Testing a local energy with a kink for a linear-plus-quadratic potential on the line

A particle on the line has H = −d²/dx² + V with V = 9x² − 4|x| (ħ²/2m = 1). E₀ is its lowest energy. It is claimed that ξ = exp(3|x|/2 − 3x²/2) has Hξ/ξ ≥ C = 3/4 for x ≠ 0, and hence that E₀ ≥ C. Check the argument and its conclusion.

Bounds are rounded outwards (lower ones down, upper ones up). Gaps and percentages come from the rounded numbers as printed.

The ground state has no node, so work among even states. By symmetry all formulas are written for x > 0.

With W = −ξ′/ξ = 3x − 3/2 and U = V + W′ − W²,
  W′ = 3 and W² = 9x² − 9x + 9/4
  U = 5x + 3/4
  U − 3/4 = 5x ≥ 0
so the premise is right. But W jumps from 3/2 to −3/2 at the origin, which adds −3δ(x) to U. The argument proves only H + 3δ(x) ≥ 3/4.

For real W(x), integrating ‖ψ′ + Wψ‖² by parts gives H = A†A + U, with A = d/dx + W and U = V + W′ − W² (W(0) = 0 leaves no boundary term). As A†A ≥ 0, E₀ ≥ inf U, and a number lies under U if the difference can be written with no negative term. With W = ax, U = (9 − a²)x² − 4x + a, and inf U is largest near a = 2.19. For W = 2x,
  W′ = 2 and W² = 4x²
  U = 5x² − 4x + 2
  U − 6/5 = 5x² − 4x + 4/5 = 5(x − 2/5)² ≥ 0
so E₀ ≥ 6/5 = 1.2. That exceeds C, so the conclusion happens to be true.

Upper bound. The mean energy of any trial state is at least E₀. The state ψ = e^(−a²x²/2) has ⟨xⁿ⁺²⟩/⟨xⁿ⟩ = (n + 1)/(2a²) and ⟨x⟩ = 1/(√π·a), and kinetic energy a²/2. So ⟨H⟩ = a²/2 + 9/(2a²) − 4/(√π·a), which has a minimum near a = 1.53, and a = 3/2 gives E₀ ≤ 9/8 + 2 − 8/(3√π) = 25/8 − 8/(3√π) < 1.621.

So 1.200 ≤ E₀ ≤ 1.621, a gap of 20% of the zero-point energy (2.06). Numerically (uncertified) E₀ ≈ 1.6116. On the same scale the lower bound misses it by 20%, and the upper by 0.46%. C = 0.75 lies below the numerical E₀ by 42% of that scale.